Metropolis dynamics of a binary source with two bits of memory

A doubly infinite stationary sequence of bits continues with a 1 after 00, 01, 10 and 11 with probabilities 1/2, 1/3, 1/2 and 1/2. Each site flips at the rate min(1, new probability/old probability). Bound the generator's gap Δ in equilibrium.

All bounds are rounded outwards (lower ones down, upper ones up), and the certificate's g − Σa is rounded down. The percentage width comes from the printed bounds.

Minus the generator is H = Σhᵢ, where hᵢ flips site i (the dot), and is a projector times the sum g of its two rates:
context | 0 → 1 | 1 → 0 | g
00·00 00·01 10·00 10·01 | 1 | 3/4 | 7/4
00·10 01·00 01·01 10·10 | 1/2 | 1 | 3/2
00·11 10·11 11·00 11·01 | 1 | 1 | 2
01·10 | 3/8 | 1 | 11/8
01·11 11·10 | 3/4 | 1 | 7/4
11·11 | 1 | 2/3 | 5/3

Path coupling gives Δ ≥ κ if a one-site difference between two copies always heals faster, by κ, than it spreads. It spreads to a neighbour at the difference of that neighbour's two flip rates. The worst contexts, one for each net rate:
context | healing rate | spreading rates at offsets −2,−1,1,2 | net
0001·1111 | 7/4 | 1/2, 1/4, 1/3, 1/3 | 1/3
0101·1011 | 11/8 | 3/8, 1/4, 1/4, 1/4 | 1/4
0001·1011 | 11/8 | 1/2, 1/4, 1/4, 1/4 | 1/8
0001·1010 | 11/8 | 1/2, 1/4, 1/4, 3/8 | 0
0001·1000 | 11/8 | 1/2, 1/4, 1/4, 1/2 | −1/8
So it fails.

On 2 free sites (in parentheses) between fixed ones, the slowest blocks of H are
00(00,01,10,11)00 (and 3 more with this spectrum): [[8,−4,−4,0], [−3,5,0,−2], [−3,0,5,−2], [0,−4,−4,8]]/4, eigenvalues 0, 5/4, 2, 13/4
00(00,01,10,11)10 (and 3 more with this spectrum): [[12,−4,−8,0], [−8,16,0,−8], [−6,0,9,−3], [0,−8,−8,16]]/8, characteristic polynomial x(16x³ − 106x² + 217x − 140), eigenvalues 0, 1.40, 1.85, 3.37
01(00,01,10,11)10: [[4,−2,−2,0], [−4,7,0,−3], [−4,0,7,−3], [0,−4,−4,8]]/4, characteristic polynomial x(4x − 7)(4x² − 19x + 19), eigenvalues 0, (19 − √57)/8, 7/4, (19 + √57)/8
01(00,01,10,11)11 (and 1 more with this spectrum): [[18,−12,−6,0], [−12,21,0,−9], [−12,0,24,−12], [0,−12,−8,20]]/12, characteristic polynomial x(24x³ − 166x² + 359x − 247), eigenvalues 0, 1.55, 1.94, 3.43
11(00,01,10,11)11: [[6,−3,−3,0], [−3,6,0,−3], [−3,0,6,−3], [0,−2,−2,4]]/3, characteristic polynomial x(x − 2)(3x² − 16x + 18), eigenvalues 0, (8 − √10)/3, 2, (8 + √10)/3

On 3 free sites, the slowest blocks of H are
00(000,001,010,011,100,101,110,111)00 (and 3 more with this spectrum): [[24,−8,−8,0,−8,0,0,0], [−6,18,0,−4,0,−8,0,0], [−6,0,14,−4,0,0,−4,0], [0,−8,−8,24,0,0,0,−8], [−6,0,0,0,18,−8,−4,0], [0,−6,0,0,−6,15,0,−3], [0,0,−8,0,−8,0,24,−8], [0,0,0,−8,0,−8,−8,24]]/8, characteristic polynomial x(4x² − 21x + 25)(128x⁵ − 1904x⁴ + 10712x³ − 28333x² + 35031x − 16116), eigenvalues 0, 1.20, (21 − √41)/8, 1.88, 2.82, …
00(000,001,010,011,100,101,110,111)10 (and 3 more with this spectrum): [[20,−4,−8,0,−8,0,0,0], [−8,24,0,−8,0,−8,0,0], [−6,0,13,−3,0,0,−4,0], [0,−8,−8,24,0,0,0,−8], [−6,0,0,0,14,−4,−4,0], [0,−6,0,0,−8,20,0,−6], [0,0,−8,0,−8,0,22,−6], [0,0,0,−8,0,−8,−8,24]]/8, eigenvalues 0, 1.33, 1.51, 2.03, 3, …

A short certificate, checked exactly, is M = 0.5{h₁,h₂} + 0.5{h₂,h₃} + {h₁,h₃} + ΣᵢΣ_P aᵢ(P) g(P) Pᵢ ≥ 0, where h = Σg(P) P, with one projector P for each context:
context | g | a₁, a₂, a₃ | g − Σa
00·00 | 7/4 | 0.1, 0.45, 0.11 | 1.09
00·01 | 7/4 | 0.33, 0.27, 0.06 | 1.09
00·10 | 3/2 | 0.24, 0.25, −0.08 | 1.09
00·11 | 2 | 0.58, 0.35, −0.02 | 1.09
01·00 | 3/2 | −0.1, 0.26, 0.25 | 1.09
01·01 | 3/2 | −0.04, 0.1, 0.35 | 1.09
01·10 | 11/8 | 0.22, −0.16, 0.22 | 1.095
01·11 | 7/4 | 0.55, −0.05, 0.16 | 1.09
10·00 | 7/4 | 0.06, 0.27, 0.33 | 1.09
10·01 | 7/4 | 0.4, −0.1, 0.36 | 1.09
10·10 | 3/2 | 0.33, 0.12, −0.04 | 1.09
10·11 | 2 | 0.4, 0.45, 0.06 | 1.09
11·00 | 2 | 0, 0.35, 0.56 | 1.09
11·01 | 2 | 0.05, 0.45, 0.41 | 1.09
11·10 | 7/4 | 0.15, −0.05, 0.56 | 1.09
11·11 | 5/3 | 0.5, −0.45, 0.52 | 1.09
The anticommutators have total weight 1 at each distance up to 2, as in H², and farther terms commute and have products ≥ 0. So the translates of M add up to at most H² − 1.09H, and Δ ≥ 1.09.

The transfer matrix on 00, 01, 10, 11 is [[3,3,0,0], [0,0,4,2], [3,3,0,0], [0,0,3,3]]/6. From x(x − 1)(12x² − 1) = 0 its top eigenvalue is 1, with left vector (3, 3, 3, 2) and right (1, 1, 1, 1). So P(000) = 3/22, P(001) = 3/22, P(010) = 2/11, P(011) = 1/11, P(100) = 3/22, P(101) = 3/22, P(110) = 1/11, P(111) = 1/11.

Upper bounds. A test function Σₓe^(ikx)uₓ gives Δ ≤ f/S, its Dirichlet form over its variance, per site. Below, [w] is 1 where the string w occurs and 0 elsewhere. For u = [0] at k = π, f sums probability × rate × |change|² over one direction of each move that contributes: 0(1→0)0 2/11 × 3/4 × 1; 0(1→0)1 1/11 × 1 × 1; 1(1→0)0 1/11 × 1 × 1; 01(1→0)1 1/22 × 1 × 1; 11(1→0)10 1/44 × 1 × 1; 11(1→0)11 1/44 × 2/3 × 1. S is the Fourier sum of the covariances at all distances. The best few distinct bounds from each length of string, with k the best multiple of π/2 or π/3 for each u:
u | mean | covariance at distance 0, 1, … | k | S | f | Δ ≤
[0] | 6/11 | 30/121, −3/121, 5/242 | π | 42/121 | 53/132 | 583/504
[01] | 3/11 | 24/121, −9/121, 2/121 | π | 48/121 | 7/12 | 847/576
[11] | 2/11 | 18/121, 7/121, 3/242 | 0 | 402/1331 | 17/33 | 1.71
[010] | 2/11 | 18/121, −4/121, 10/363 | π | 34/121 | 4/11 | 22/17
[101] | 3/22 | 57/484, −9/484, 13/484 | π | 111/484 | 25/66 | 550/333
[0101] | 1/11 | 10/121, −1/121, 8/363, −1/121 | π | 20/121 | 7/22 | 77/40
Optimizing u on 3, 4, 5, 7, 9 sites (4, 8, 16, 64, 256 parameters, 0.5 s) gives Δ ≤ 1.1241, 1.1238, 1.12303, 1.12302, 1.12302 at k = π.

Lower bounds. Let εₘ be the least nonzero level of m consecutive terms with the worst fixed boundary. Terms more than 2 apart commute, so their products are ≥ 0, and ‖h‖ ≤ 2. Squaring the block and adding its translates, as Knabe did, then gives Δ ≥ (mεₘ − 2² × 2)/(m − 2). Gosset and Mozgunov's weights j(m + 1 − j) on the terms give (225/196)(ε₈ − 16/15) at m = 8. More flexibly, a semidefinite program makes Σᵢⱼhᵢhⱼ/(m − |i − j|) − γΣhᵢ/m + Y⊗1 − 1⊗Y ≥ 0 on the block, where Y acts on the excited states of m − 1 terms, within each class of strings that they connect. Over all translates Y cancels and only distant products are missing, so H² ≥ γH and Δ ≥ γ.
m | largest matrix | εₘ ≥ | that boundary | Knabe | Gosset–Mozgunov | unknowns in Y | γ | seconds
3 | 8 | 1.198 | 00…00 | none | none | 96 | 1.1156 | 0.05
4 | 16 | 1.176 | 00…00 | none | none | 448 | 1.1178 | 0.1
5 | 32 | 1.160 | 00…00 | none | none | 1920 | 1.12273 | 1
6 | 64 | 1.153 | 00…00 | none | none | – | not run | 0.03
7 | 128 | 1.147 | 00…00 | 0.0058 | none | – | not run | 0.1
8 | 256 | 1.143 | 00…00 | 0.190 | 0.0876 | – | not run | 0.7

What mattered at m = 5. Each version of that inequality is limited by a worst block state (uncertified), whose products at distance 0, 1, … add up to about the best γ, in units of its energy. With Y = 0 it has 13, 25, 24, 25, 13% of its energy on successive terms (averaged over degenerate states), whereas Y forces equal shares.
version | % of its energy in the leading contexts | products by distance | γ
Y = 0 | 00·00: 18, 00·10: 11, 01·00: 11, 01·10: 10, the rest: 50 | 1.657, −0.460, −0.208, 0.0004, 0.0002 | 0.989
no products beyond distance 2 | 00·00: 13, 01·10: 11, 00·10: 9, 01·00: 9, the rest: 58 | 1.663, −0.340, −0.204 | 1.1184
full | 00·00: 12, 01·10: 11, 00·01: 9, 10·00: 9, the rest: 59 | 1.666, −0.340, −0.205, 0.001, 0.001 | 1.12273

So 1.12273 ≤ Δ ≤ 1.12302, a width of 0.026% of the upper bound.